Is there a gap in a qubit chain with the moves 0001 ↔ 0010 ↔ 1000, 0011 ↔ 1100 and 0110 ↔ 1010?

Each site of an infinite chain has the states |0⟩, |1⟩, and H = Σhᵢ, where hᵢ acts on 4 consecutive sites as P₁ + P₂ + P₃ + P₄, with orthogonal projectors on
P₁: |0001⟩ − 2|0010⟩ + 2|1000⟩
P₂: 2|0011⟩ − |1100⟩
P₃: 2|0110⟩ − 3|1010⟩
P₄: the span of |1001⟩, |1110⟩
Bound Δ, the infimum of the positive spectrum over all finite defects and domain walls between zero-energy states.

All bounds are rounded outwards (lower ones down, upper ones up). The percentage width comes from the printed bounds, as does the percentage after “at least”, which is rounded down.

The moves conserve the count N(1). Up to period 3, the repeating patterns on which no term acts are 0 and 1.

Upper bounds. H maps a finite defect in such patterns only to other shapes and positions of it, and any positive level among these is at least Δ (z is the Bloch phase per step, tried at ±1). A search of hundreds of defects for low levels gave these examples:
- …111 00 111… only hops, in steps of 2. On it 5H = 15 − 2z − 2z⁻¹. At z = 1 this is 11/5.
- …111 010 111… and …111 0110 111… form a closed class, which stays in place. On it 13H = [[22,−6], [−6,17]]. Here the lowest level is 1.
- …000 1 000… only hops, in steps of 1. On it 9H = 9 − 2z − 2z⁻¹ − 4z² − 4z⁻² + 2z³ + 2z⁻³. At z = 1 this is 1/9.

On 5 sites, h₁+h₂ splits the strings on which it acts into connected classes:
00001 00010 00100 01000 10000: [[1,−2,0,2,0], [−2,5,−2,−4,2], [0,−2,4,0,−4], [2,−4,0,4,0], [0,2,−4,0,4]]/9, eigenvalues 0 (×3), 7/9, 11/9
the 9 strings connected to 00011: eigenvalues 0 (×2), 0.196, 0.553, 0.635, 1, …
00111 11001: [[4,−2], [−2,6]]/5, characteristic polynomial 5x² − 10x + 4, eigenvalues (5 − √5)/5, (5 + √5)/5
01001 (and 3 more with this spectrum): 1
01101 10101 (and 1 more with this spectrum): [[4,−6], [−6,9]]/13, eigenvalues 0, 1
10011 11100: [[9,−2], [−2,6]]/5, eigenvalues 1, 2

On 7 sites, h₁+h₂+h₃+h₄ has these lowest classes:
0000001 0000010 0000100 0001000 0010000 0100000 1000000: [[1,−2,0,2,0,0,0], [−2,5,−2,−4,2,0,0], [0,−2,5,−2,−4,2,0], [2,−4,−2,9,−2,−4,2], [0,2,−4,−2,8,0,−4], [0,0,2,−4,0,4,0], [0,0,0,2,−4,0,4]]/9, characteristic polynomial x³(81x² − 162x + 73)(81x² − 162x + 41), eigenvalues 0 (×3), (9 − 2√10)/9, (9 − 2√2)/9, (9 + 2√2)/9, (9 + 2√10)/9
the 21 strings connected to 0000011: eigenvalues 0.0213, 0.106, 0.210, 0.287, …
the 35 strings connected to 0000111: eigenvalues 0.0389, 0.149, 0.213, 0.303, …
the 32 strings connected to 0001111: eigenvalues 0.0380, 0.114, 0.168, 0.221, …
0011111 1100111 1111001: [[4,−2,0], [−2,10,−2], [0,−2,11]]/5, characteristic polynomial 25x³ − 125x² + 186x − 76, eigenvalues 0.669, 1.78, 2.55
0101110 (and 10 more with this spectrum): 1
0110111 1010111 (and 1 more with this spectrum): [[4,−6], [−6,9]]/13, eigenvalues 0, 1
1101101 1110101: [[4,−6], [−6,22]]/13, characteristic polynomial 13x² − 26x + 4, eigenvalues (13 − 3√13)/13, (13 + 3√13)/13
1110110 1111010: [[17,−6], [−6,22]]/13, eigenvalues 1, 2

Lower bounds. Let εₘ be the least nonzero level of m consecutive terms with open ends. Terms more than 3 apart commute, so their products are ≥ 0, and ‖h‖ ≤ 1. Squaring the block and adding its translates, as Knabe did, then gives Δ ≥ (mεₘ − 3²)/(m − 3), which no length below makes positive. More flexibly, a semidefinite program makes Σᵢⱼhᵢhⱼ/(m − |i − j|) − γΣhᵢ/m + Y⊗1 − 1⊗Y ≥ 0 on the block, where Y acts on the excited states of m − 1 terms, within each class of strings that they connect. Over all translates Y cancels and only distant products are missing, so H² ≥ γH and Δ ≥ γ.
m | largest matrix | εₘ ≥ | in the class of | unknowns in Y | γ | seconds
4 | 35 | 0.0213 | 0000011 | 320 | fails (≈ −0.30) | 0.1
5 | 70 | 0.0206 | 00000011 | 1433 | fails (≈ −0.095) | 1
6 | 126 | 0.0169 | 000000011 | 5686 | 0.0487 | 31
7 | 252 | 0.0129 | 0000000011 | – | not run | 0.1

What mattered at m = 6. Each version of that inequality is limited by a worst block state (uncertified), whose products at distance 0, 1, … add up to about the best γ, in units of its energy. With Y = 0 it has 7, 7, 20, 16, 22, 28% of its energy on successive terms, whereas Y forces equal shares.
version | % of its energy in the leading parts of h | products by distance | γ
Y = 0 | P₁: 47, P₄: 20, P₃: 18, P₂: 15 | 1.000, −0.106, −0.881, −0.576, 0.016, 0.010 | none
no products beyond distance 3 | P₃: 46, P₁: 26, P₄: 19, P₂: 9 | 1.000, 0.019, −0.617, −0.402 | none
full | P₁: 76, P₄: 13, P₃: 11, the rest: <1 | 1.0000, 0.2637, −0.8604, −0.3795, 0.0190, 0.0060 | 0.0487

So 0.0487 ≤ Δ ≤ 1/9, a width of 56% of the upper bound. The level ε₇ ≤ 0.0130, with 2, 4, 7, 17, 14, 29, 27% of its energy on successive terms, lies at least 73% below Δ: the ends put it inside the bulk gap.